Ground-state positivity for five Pauli strings on two qubits

Each site has a spin ½ with Pauli matrices X, Y, Z, and a string is a product of these. Without a trial state, bound ⟨O⟩ from below in every ground state, for
  (a) H = −Z₁X₂ + X₁Z₂ + Z₁Z₂ − Y₁Z₂ − Z₁Y₂
    O = Z₁Y₂
  (b) H = 4Z₁X₂ + 2X₁Z₂ − 3Z₁Z₂ − 3Y₁Z₂ − 4Z₁Y₂
    O = −X₁Z₂
  (c) H = 2Z₁X₂ − 3X₁Z₂ + 2Z₁Z₂ − 3Y₁Z₂ + 3Z₁Y₂
    O = −Z₁Y₂

Lower bounds are rounded down. Percentages come from the rounded numbers as printed.

(a) No operator A can lower a ground state's energy E₀, so ⟨A†[H, A]⟩ = ⟨A†(H − E₀)A⟩ ≥ 0. Write Re for the Hermitian part. A commutator with H has mean 0 in any eigenstate. Take
  A₁ = 4X₁ + 5iY₁X₂
    [H, A₁] = −8iY₁X₂ − 10X₁ + 8iY₁Z₂ + 8iZ₁Z₂ + 10Y₂ − 8iY₁Y₂
    Re(A₁†[H, A₁]) = −80 + 82Z₁X₂ − 32Z₁Z₂ + 82Y₁Z₂ + 80X₁Y₂ + 32Z₁Y₂
  A₂ = 5X₁Y₂ + 4X₁X₂ − 4Z₁Z₂ + X₁Z₂ + 4iZ₂
    [H, A₂] = −8iY₁ − 8Z₁Y₂ − 2iX₂ + 8iX₁ + 2iZ₁ + 8Z₁X₂
    Re(A₂†[H, A₂]) = 64Z₁X₂ + 64Z₁Y₂ + 54X₁Z₂ + 2X₁Y₂ + 16Z₁Z₂ + 18Y₁Y₂ − 70Y₁Z₂ + 16Y₁X₂
  A₃ = 3X₂ + 5iZ₁Z₂ + 5Z₁ − 8iX₁Y₂ + 5iY₁Y₂
    [H, A₃] = −10Y₂ − 16X₂ − 10iY₁Z₂ − 10iX₁Z₂ + 6iX₁Y₂ − 6Y₁ + 6iZ₁Y₂ − 6iY₁Y₂ + 6iZ₁Z₂
    Re(A₃†[H, A₃]) = −96 − 160Z₁X₂ − 60Y₁Y₂ − 60X₁Y₂ − 166X₁Z₂ − 36Y₁X₂ − 18Z₁Z₂ + 148Y₁Z₂ − 64Z₁Y₂
  i[H, Z₂]/2 = −Z₁Y₂ + Z₁X₂, whose mean is 0
  i[H, X₂]/2 = −X₁Y₂ − Z₁Y₂ + Y₁Y₂ − Z₁Z₂, whose mean is 0
Let W = 3Re(A₁†[H, A₁]) + 12Re(A₂†[H, A₂]) + 4Re(A₃†[H, A₃]) − 376(i[H, Z₂]/2) + 24(i[H, X₂]/2), and compare it with O term by term:
operator | coefficient in W | in 960·O
Z₁Y₂ | 3·32 + 12·64 + 4·(−64) − 376·(−1) + 24·(−1) = 960 | 960
Z₁X₂ | 3·82 + 12·64 + 4·(−160) − 376 = −2 | 0
Z₁Z₂ | 3·(−32) + 12·16 + 4·(−18) + 24·(−1) = 0 | 0
Y₁Z₂ | 3·82 + 12·(−70) + 4·148 = −2 | 0
X₁Y₂ | 3·80 + 12·2 + 4·(−60) + 24·(−1) = 0 | 0
X₁Z₂ | 12·54 + 4·(−166) = −16 | 0
Y₁Y₂ | 12·18 + 4·(−60) + 24 = 0 | 0
Y₁X₂ | 12·16 + 4·(−36) = 48 | 0
1 | 3·(−80) + 4·(−96) = −624 | 0
So 960·O = W + 624 + 2Z₁X₂ + 2Y₁Z₂ + 16X₁Z₂ − 48Y₁X₂. As ⟨W⟩ ≥ 0 and no string's mean exceeds 1 in size, ⟨O⟩ ≥ (624 − 2 − 2 − 16 − 48)/960 = 139/240 ≥ 0.5791.

Numerically (uncertified) the mean is 0.667, of which the bound proves 87%.

(b) Take
  A₁ = 4Y₁ + iX₁X₂ + Z₂ − 5iX₁Y₂
    [H, A₁] = −32iX₁X₂ − 48Y₁ − 8iZ₁Y₂ + 16iZ₁Z₂ − 4Y₂ − 20X₂ + 24iX₁Z₂ − 8iZ₁X₂ + 32iX₁Y₂
    Re(A₁†[H, A₁]) = −384 − 184Z₁X₂ + 64X₁Y₂ − 168X₁Z₂ − 32Y₁Y₂ − 160Y₁X₂ + 96Z₁Z₂ − 96Y₁Z₂ + 64X₁X₂ + 376Z₁Y₂
  A₂ = 8X₁Y₂ − 9iZ₁ + Z₁Y₂ − 11Y₁Y₂ − 10Z₁Z₂
    [H, A₂] = −36Y₁Z₂ − 12iX₂ + 8iZ₂ − 54X₁Z₂ + 80iY₂ − 24iY₁ − 28iX₁
    Re(A₂†[H, A₂]) = 182Z₁X₂ − 180X₁Z₂ − 100X₁X₂ − 84Z₁Z₂ + 338Y₁Z₂ − 340Z₁Y₂ − 24X₁Y₂ + 142Y₁X₂ + 28Y₁Y₂
  i[H, Y₁]/2 = 4X₁X₂ − 2Z₁Z₂ − 3X₁Z₂ − 4X₁Y₂, whose mean is 0
  i[H, Z₁]/2 = 2Y₁Z₂ + 3X₁Z₂, whose mean is 0
Let W = Re(A₁†[H, A₁]) + Re(A₂†[H, A₂]) + 9(i[H, Y₁]/2) − 115(i[H, Z₁]/2):
operator | in W | in 720·O
X₁Z₂ | −168 − 180 + 9·(−3) − 115·3 = −720 | −720
Z₁X₂ | −184 + 182 = −2 | 0
X₁Y₂ | 64 − 24 + 9·(−4) = 4 | 0
Y₁Y₂ | −32 + 28 = −4 | 0
Y₁X₂ | −160 + 142 = −18 | 0
Z₁Z₂ | 96 − 84 + 9·(−2) = −6 | 0
Y₁Z₂ | −96 + 338 − 115·2 = 12 | 0
X₁X₂ | 64 − 100 + 9·4 = 0 | 0
Z₁Y₂ | 376 − 340 = 36 | 0
1 | −384 | 0
So 720·O = W + 384 + 2Z₁X₂ − 4X₁Y₂ + 4Y₁Y₂ + 18Y₁X₂ + 6Z₁Z₂ − 12Y₁Z₂ − 36Z₁Y₂. Thus ⟨O⟩ ≥ (384 − 2 − 4 − 4 − 18 − 6 − 12 − 36)/720 = 151/360 ≥ 0.4194.

Numerically the mean is 0.528, of which the bound proves 79%.

(c) Take
  A₁ = 4X₂ − 2iZ₁Z₂ + 5iX₁Y₂ + 5iY₁Y₂
    [H, A₁] = −8Y₂ − 24iX₁Y₂ − 18Y₁ − 48X₂ + 16iZ₁Y₂ − 24iY₁Y₂ + 18X₁ − 24iZ₁Z₂
    Re(A₁†[H, A₁]) = −384 − 16Z₁X₂ + 300X₁Z₂ − 144Y₁X₂ − 64Z₁Z₂ + 300Y₁Z₂ + 144X₁X₂ − 180Z₁Y₂
  A₂ = 4Z₁X₂ + 8iZ₂ + 3Y₁Y₂ − 3X₁Y₂
    [H, A₂] = 32Z₁Y₂ − 18iX₁ − 48Z₁X₂ + 16iY₂ − 18iY₁ − 24iZ₂
    Re(A₂†[H, A₂]) = −384 − 256Z₁X₂ − 288X₁Z₂ + 144Y₁X₂ − 64Z₁Z₂ − 288Y₁Z₂ − 144X₁X₂ − 588Z₁Y₂
  i[H, Z₂]/2 = 2Z₁Y₂ − 3Z₁X₂, whose mean is 0
Let W = Re(A₁†[H, A₁]) + Re(A₂†[H, A₂]) − 91(i[H, Z₂]/2):
operator | in W | in 950·O
Z₁Y₂ | −180 − 588 − 91·2 = −950 | −950
Z₁X₂ | −16 − 256 − 91·(−3) = 1 | 0
X₁Z₂ | 300 − 288 = 12 | 0
Y₁X₂ | −144 + 144 = 0 | 0
Z₁Z₂ | −64 − 64 = −128 | 0
Y₁Z₂ | 300 − 288 = 12 | 0
X₁X₂ | 144 − 144 = 0 | 0
1 | −384 − 384 = −768 | 0
So 950·O = W + 768 − Z₁X₂ − 12X₁Z₂ + 128Z₁Z₂ − 12Y₁Z₂. Thus ⟨O⟩ ≥ (768 − 1 − 12 − 128 − 12)/950 = 123/190 ≥ 0.6473.

Numerically the mean is 0.806, of which the bound proves 80%.